Pairing of 15 active neutrons in the sd and f7/2 orbits above ¹⁶O: quasi-spin bounds

Above a frozen core, the model keeps four levels (d5/2, s1/2, d3/2, f7/2) at ε = 0, 0.9, 5.1, 10 MeV, with room for 3, 1, 2, 4 time-reversed pairs. Of the 15 neutrons, one in d5/2 stays unpaired (seniority 1), and its fixed energy 0 is left out. With p_j pairs in level j, and S₊ = Σ S_j₊ creating a pair in any state,
H = 1.8 p₂ + 10.2 p₃ + 20 p₄ − G S₊S₋, G = 3 MeV.
Bound the lowest energy E in this sector.

Bounds are rounded outwards (lower ones down, upper ones up), and the terms that go into them to the safe side. Gaps come from the printed numbers, unless stated otherwise.

Blocking leaves Ω = 2, 1, 2, 4 places for 7 pairs. The levels are quasi-spins 1, 1/2, 1, 2, with S_j₊S_j₋ = p_j(Ω_j − p_j + 1). The Fermi sea p = (2, 1, 2, 2) gives E ≤ 62.2 − 3·(2·1 + 1·1 + 2·1 + 2·3) = 29.2. The total quasi-spin is ≤ 9/2, so its Casimir gives S₊S₋ ≤ 7·3 = 21 and E ≥ 62.2 − 3·21 = −0.8. The state φ that attains 21 fills each level to 7/9, and has energy (7/9)·102.2 − 63 ≤ 16.49.

Cauchy–Schwarz. Here the hole ordering S₊S₋ = S₋S₊ + 5 does better. With weights w = 0.177, 0.094, 0.254, 0.475 of sum 1, S₋S₊ ≤ Σ S_j₋S_j₊/w_j, so H ≥ Σ f_j(p_j) − 15 with convex f_j:
f₁ = −(3/0.177)(p + 1)(2 − p), increments 0, 33.90
f₂ = 1.8 p − (3/0.094)(p + 1)(1 − p), increments 33.71
f₃ = 10.2 p − (3/0.254)(p + 1)(2 − p), increments 10.20, 33.82
f₄ = 20 p − (3/0.475)(p + 1)(4 − p), increments 7.37, 20.00, 32.63, 45.26
The 7 smallest increments end at 33.82 (next: 33.90) and give p = (1, 1, 2, 3), so E ≥ −33.899 + 1.8 + 20.4 + 34.736 − 15 ≥ 8.03.

Schur complement. The state φ draws 7 of 9 places without replacement, so its energy variance is (7·2/8)·[1811.32/9 − (102.2/9)²] ≤ 126.541. Orthogonal to φ the quasi-spin is ≤ 7/2, so S₊S₋ ≤ 6·2 and H ≥ 62.2 − 3·12 = 26.2. With φ's energy rounded down, the lower root of (16.488 − E)(26.2 − E) = 126.541 gives E ≥ 9.09.

Two-level pieces. Write H as a sum of three pieces, each with one step of the spectrum and a share of G, so that E is at least the sum of their minima. With q pairs above level k, a piece is tridiagonal in q, for two quasi-spins that Perron–Frobenius makes maximal.
k | piece | quasi-spins | q | lowest ≥
1 | 1.8 q − 0.15 S₊S₋ | 1, 7/2 | 5 to 7 | 6.226
2 | 8.4 q − 1.08 S₊S₋ | 3/2, 3 | 4 to 6 | 14.348
3 | 9.8 q − 1.77 S₊S₋ | 5/2, 2 | 2 to 4 | −9.291
Piece 1 has diagonal (6.45, 8.7, 11.55) and off-diagonal −0.15·(√24, √14). Shifted by −6.226, its pivots are 0.224, 0.0633, 0.35 > 0.
Piece 2 has diagonal (17.4, 26.88, 40.68) and off-diagonal −1.08·(√30, √24). Shifted by −14.348, its pivots are 3.05, 1.07, 0.090 > 0.
Piece 3 has diagonal (0.13, 4.62, 16.19) and off-diagonal −1.77·(√30, √32). Shifted by 9.291, its pivots are 9.42, 3.93, 0.0017 > 0.
Summing all three, E ≥ 11.28.

Barta. No off-diagonal element of H is positive, so E is at least the least local energy Hψ/ψ of any ψ > 0. With the amplitude Π x_j^p_j on each placement of the 7 pairs, Hψ/ψ = Σ 2ε_j p_j − G[7 + (Σ p_j/x_j)(Σ (Ω_j − p_j) x_j)]. For x = 1, 0.96, 0.75, 0.51, the five lowest of the 9 fillings p and the highest are
(1, 0, 2, 4): 100.4 − 3·(7 + 11.50981·1.96) ≥ 11.722
(2, 1, 2, 2): 62.2 − 3·(7 + 9.63·1.02) ≥ 11.732
(2, 1, 0, 4): 81.8 − 3·(7 + 10.88481·1.5) ≥ 11.818
(2, 0, 1, 4): 90.2 − 3·(7 + 11.1765·1.71) ≥ 11.864
(0, 1, 2, 4): 102.2 − 3·(7 + 11.5515·2) ≥ 11.891
(1, 1, 2, 3): 82.2 − 3·(7 + 10.5907·1.51) ≥ 13.224
So E ≥ 11.722.

The projected BCS state (S₁₊ + 0.95 S₂₊ + 0.73 S₃₊ + 0.5 S₄₊)⁷|blocked⟩/7! has a squared norm of about 0.224, the t⁷ coefficient of (1 + t)² (1 + 0.9025 t) (1 + 0.5329 t)² (1 + 0.25 t)⁴. It has ⟨p⟩ ≈ 1.80, 0.892, 1.65, 2.65 and, from unrounded values, Σ 2ε_j⟨p_j⟩ ≤ 71.50028 and ⟨S₊S₋⟩ ≥ 19.770509, so E ≤ 71.50028 − 3·19.770509 ≤ 12.1888. Barta's least and greatest local energies Hψ/ψ for a converged ψ > 0 (9 components, 10 ms) give 12.1845 ≤ E ≤ 12.1846, with ⟨p⟩ ≈ 1.81, 0.894, 1.66, 2.64. That upper bound is a gain of 17.0154 MeV on the sea, of which this projected state misses 0.025%.

The column G = 3 gives the gap from each lower bound above to 12.1846, as a share of that gain. The other two use their own gains, and retuned, unrounded bounds.
method | G = 0.75 | G = 3 | G = 12 | time
Casimir | 461% | 76% | 16% | <1 ms
Cauchy–Schwarz | 2.4% | 24% | 23% | 40 ms
Schur | 492% | 18% | 0.21% | <1 ms
two-level pieces | 42% | 5.3% | 0.29% | 30 ms
Barta | 18% | 2.7% | 0.15% | 10 ms